Bounds on the spread of a 5σ hole in SbN

SbN has a bond of 1.82 Å, with z pointing from Sb to N. Ĥ is the Coulomb Hamiltonian of 10 electrons (20 more are frozen) in 9 orbitals: 5σ² 6σ² 7σ² 3π⁴ of Hartree–Fock (RHF) in def2-TZVP (whose core potential replaces a further 28 electrons, not counted in the labels), and the span of their 4 most occupied MP2 natural virtuals. Its rounded integrals define a finite-basis problem, not the continuum one. Energies are in eV, with totals counted from E(RHF) = −293.619 Eh. The Fock levels are 5σ −27.82, 6σ −16.92, 7σ −11.34, 3π −9.97, 4π 2.62, 8σ 10.17 and 9σ 22.97. Percentages are uncertified weights of vectors in excitations i → a of the RHF determinant (only the largest are listed).

ψ is the lowest of 1436 ¹A₁ states (in C₂v). An electron is suddenly removed from 5σ. Bound the probability F(t) that the ion is left less than t above ψ, from k Lanczos steps on the normalized hole state. Their diagonal and off-diagonal elements a_k and b_k are fixed by its first 2k energy moments (ψ comes from an untimed, verified diagonalization). Bounds are rounded outwards. Widths are taken from the printed bounds; other table entries, intermediate steps and diagnostics use unrounded values.

The 5σ spin orbital has occupation 0.9918, and its hole spreads over 2308 ²A₁ states with mean a₁ = 28.169, against Koopmans' 27.82. The variance, b₁² = 8.385², is 32% 5σ 3π → 4π, 13% 5σ 7σ → 8σ and 8.9% 6σ 3π → 4π. By Cantelli, F(20) ≤ 8.385²/(8.385² + 8.169²) ≈ 0.514 and F(44) ≥ 15.831²/(8.385² + 15.831²) ≈ 0.780.

With a₂ = 47.705 and b₂ = 18.308, the orthonormal polynomials at t = 32 are p₁ = 3.831/8.385 = 0.4569 and p₂ = (−15.705×0.4569 − 8.385)/18.308 = −0.8499. So a line at 32 can hold at most 1/(1 + 0.4569² + 0.8499²) ≈ 0.518. It does so when the Lanczos matrix is extended to 3×3 with the diagonal element 32 − 18.308×0.4569/(−0.8499) ≈ 41.8, which gives the rounded weights 0.4509 at 21.3, 0.5178 at 32 and 0.0312 at 64.5. By the Chebyshev–Markov–Stieltjes inequalities, its weight below t, without and with that line, encloses the true one: F(32) is in [0.450, 0.969]. No gap is needed.

The chain goes on with (a, b) = (56.7, 26.3), (68.5, 32.2), …, and 32 steps take 110 ms. The table bounds F(t), and its last row the most that any cell of a fine partition of the energy axis can hold:
t | k = 1 | k = 2 | k = 4 | k = 8 | k = 16 | k = 32
20 | [0, 0.514] | [0, 0.336] | [0, 0.277] | [0.003, 0.205] | [0.008, 0.174] | [0.046, 0.140]
24 | [0, 0.802] | [0, 0.781] | [0.009, 0.729] | [0.031, 0.668] | [0.113, 0.488] | [0.157, 0.352]
26 | [0, 0.938] | [0.004, 0.922] | [0.094, 0.842] | [0.156, 0.794] | [0.207, 0.750] | [0.280, 0.698]
28 | [0, 1] | [0.109, 0.951] | [0.236, 0.904] | [0.335, 0.860] | [0.471, 0.813] | [0.607, 0.770]
30 | [0.045, 1] | [0.292, 0.962] | [0.376, 0.938] | [0.480, 0.903] | [0.636, 0.842] | [0.712, 0.795]
32 | [0.172, 1] | [0.450, 0.969] | [0.497, 0.956] | [0.592, 0.928] | [0.710, 0.874] | [0.749, 0.834]
36 | [0.465, 1] | [0.645, 0.982] | [0.683, 0.972] | [0.752, 0.952] | [0.795, 0.931] | [0.839, 0.908]
44 | [0.780, 1] | [0.807, 0.998] | [0.861, 0.988] | [0.887, 0.979] | [0.915, 0.968] | [0.935, 0.959]
any one line | ≤ 1 | ≤ 0.93 | ≤ 0.76 | ≤ 0.67 | ≤ 0.55 | ≤ 0.43

Diagonalization (uncertified) finds the main lines 0.067 at 19.85 (28% 6σ 3π → 4π), 0.31 at 25.41 (28% 5σ hole), 0.11 at 27.14 (18% 6σ 7σ → 8σ) and 0.062 at 27.55 (32% 6σ 3π² → 4π²). The widest interval left, at t = 26, is 0.59 eV from the line at 25.41. At k = 32, the moments prove that no state of the ion holds half of the 5σ hole, so the orbital picture fails for it.

For each hole, the same bounds on F at a window's two ends bound the weight in it:
hole | occupation | a₁ | b₁ | k | heaviest Ritz line | window | weight in it
5σ | 0.992 | 28.17 | 8.38 | 32 | 0.327 at 24.96 | 23 to 27 | [0.211, 0.619]
6σ | 0.992 | 17.14 | 5.83 | 32 | 0.544 at 15.64 | 14 to 18 | [0.542, 0.578]
7σ | 0.980 | 11.92 | 6.71 | 32 | 0.828 at 9.78 | 8 to 12 | [0.827, 0.829]
3π | 0.942 | 11.27 | 5.47 | 32 | 0.923 at 10.00 | 8 to 12 | [0.922, 0.923]